Certifying the spin gap of an acyclic C₁₁H₁₃ radical in the Hubbard model

The molecule is C₁₁H₁₃, with the SMILES [CH2]C(=C)C=CC=CC=CC=C. Its 11 carbons, numbered in that order, have one π orbital each, and the 10 bonds are 1–2–3, 4–5–…–11 and 2–4. The Hamiltonian is H = −t Σ hᵢⱼ + U Σ nᵢ↑nᵢ↓, where hᵢⱼ = Σσ (c†ᵢσ cⱼσ + h.c.) hops along a bond. Here t = 1 and U = 1.5, so energies are in units of t.

For 11 π electrons in this finite lattice model, E(S) is the lowest energy with total spin S. Which spin lies lowest, and by how much?

Bounds are rounded outwards (lower ones down, upper ones up). Gaps and percentages come from the rounded numbers.

The Hückel levels are ±1.975, ±1.782, ±1.414, ±0.908, ±0.313 and 0, so 11 free electrons leave an open shell, with one in the orbital at 0. That level is spanned by |1⟩ − |3⟩. Atoms 1, 3, 4, 6, 8 and 10 form one sublattice, against five in the other, so Lieb's theorem gives S = 1/2, but not the size of the gap. The table has the first four of the six possible spins.

S | multiplets | free electrons | E(S) ≤ (Lanczos vector)
1/2 | 104,544 | −12.78 | −9.358
3/2 | 81,675 | −12.16 | −8.931
5/2 | 24,200 | −10.34 | −7.564
7/2 | 2,904 | −7.51 | −5.441

The trial states suggest Δ = E(3/2) − E(1/2) ≈ 0.427, but a positive lower bound on Δ needs a lower bound on E(3/2) above −9.358. We minimize ⟨H⟩ over moments for which ⟨A†B⟩ is a positive semidefinite matrix, and verify the dual solution in interval arithmetic. The sector enters as ⟨A†Z⟩ = 0 for Z = Σnᵢ − 11 and the total Sᶻ − S and S⁺, which annihilate a multiplet's top state. Moments are averaged over particle–hole conjugation and the symmetry (1↔3). Rung 0 draws A and B from 1, cᵢσ, nᵢ, nᵢ↑nᵢ↓, cᵢ↑cᵢ↓ and the spins Sᵢ, and each later rung adds a family, all together with adjoints, spin-rotated images and i ↔ j.

rung | added | moments | seconds | E(1/2) ≥ | E(3/2) ≥ | Δ ≥ | Δ ≤
0 | – | 387 and 387 | 0.5 | −12.785 | −12.160 | −2.802 | 3.854
1 | nᵢ↓cᵢ↑ on the 11 atoms | 524 and 524 | 0.7 | −9.726 | −9.183 | 0.175 | 0.795
2 | Sᶻᵢcⱼ↑ + S⁻ᵢcⱼ↓ on the 10 bonds | 972 and 972 | 2.8 | −9.513 | −9.052 | 0.306 | 0.582
3 | Sᶻᵢcₖ↑ + S⁻ᵢcₖ↓ on the 10 pairs i, k two bonds apart | 1651 and 1651 | 8.8 | −9.440 | −9.023 | 0.335 | 0.509
4 | c†ᵢσ cⱼσ′ and cᵢσ cⱼσ′ on the 10 bonds | 2216 and 2216 | 19 | −9.433 | −9.016 | 0.342 | 0.502
5 | c†ⱼ↓cᵢ↑cᵢ↓ on the 10 bonds | 3069 and 3069 | 38 | −9.419 | −8.989 | 0.369 | 0.488
6 | nᵢcⱼ↑ on the 10 bonds | 4146 and 4146 | 79 | −9.399 | −8.968 | 0.390 | 0.468

Rung 1 is the first to prove Δ > 0, and the last bracket is 18% as wide as the expected gap. For the other spins, rung 1 without the condition on S⁺ gives E(S) ≥ −7.825 for all S ≥ 5/2. So the ground state is a doublet, and these bounds put every other spin at least 0.390 higher. The differences of each rung's two lower bounds, 0.543, 0.461, 0.417, 0.417, 0.430 and 0.431 from rung 1 on, are only estimates. At rung 3, a rotation-invariant mixture with only ⟨S²⟩ ≥ 15/4 has 822 moments and gives E(3/2) ≥ −9.443, a loss of 0.420. Keeping Sᶻ = 3/2 but dropping the condition on S⁺ gives −9.023, with no loss at these digits.

Some uncertified moments at rung 6, beside the symmetry-averaged trial states', are:

moment | S = 1/2, optimum | S = 1/2, trial | S = 3/2, optimum | S = 3/2, trial
⟨Sᶻ₁⟩ | 0.269 | 0.282 | 0.334 | 0.336
⟨Sᶻ₂⟩ | −0.045 | −0.048 | −0.055 | −0.059
⟨Sᶻ₄⟩ | 0.030 | 0.027 | 0.209 | 0.218
⟨Sᶻ₅⟩ | −0.020 | −0.023 | 0.011 | 0.002
⟨Sᶻ₆⟩ | 0.015 | 0.013 | 0.135 | 0.139
⟨Sᶻ₇⟩ | −0.013 | −0.017 | 0.099 | 0.098
⟨Sᶻ₈⟩ | 0.007 | 0.007 | 0.048 | 0.042
⟨Sᶻ₉⟩ | −0.009 | −0.014 | 0.176 | 0.185
⟨h₁₂⟩ | 1.206 | 1.221 | 1.144 | 1.151
⟨h₂₄⟩ | 0.856 | 0.823 | 0.983 | 0.976
⟨h₄₅⟩ | 1.463 | 1.497 | 1.120 | 1.116
⟨h₅₆⟩ | 1.042 | 1.011 | 1.339 | 1.364
⟨h₆₇⟩ | 1.401 | 1.434 | 0.965 | 0.936
⟨h₇₈⟩ | 1.054 | 1.026 | 1.383 | 1.414
⟨h₈₉⟩ | 1.425 | 1.455 | 1.030 | 1.012
⟨h₉,₁₀⟩ | 0.978 | 0.950 | 1.194 | 1.197
electrons per orbital at −0.908 | 1.940 | 1.942 | 1.909 | 1.933
electrons per orbital at −0.313 | 1.820 | 1.878 | 1.036 | 1.012
electrons per orbital at 0.000 | 1.000 | 1.000 | 1.000 | 1.000
electrons per orbital at 0.313 | 0.180 | 0.122 | 0.964 | 0.988
electrons per orbital at 0.908 | 0.060 | 0.058 | 0.091 | 0.067

For other values of U the first rungs give these lower bounds on Δ.

U | E(1/2) ≤ | E(3/2) ≤ | difference | rung 1 | rung 2 | rung 3 | rung 4
1 | −10.387 | −9.908 | 0.479 | 0.348 | 0.411 | 0.430 | 0.434
2 | −8.441 | −8.057 | 0.384 | 0.012 | 0.212 | 0.250 | 0.259
4 | −5.770 | −5.507 | 0.263 | −0.418 | −0.035 | 0.046 | 0.053
8 | −3.304 | −3.153 | 0.151 | −0.501 | −0.142 | −0.014 | −0.012
16 | −1.723 | −1.644 | 0.079 | −0.313 | −0.108 | −0.002 | −0.002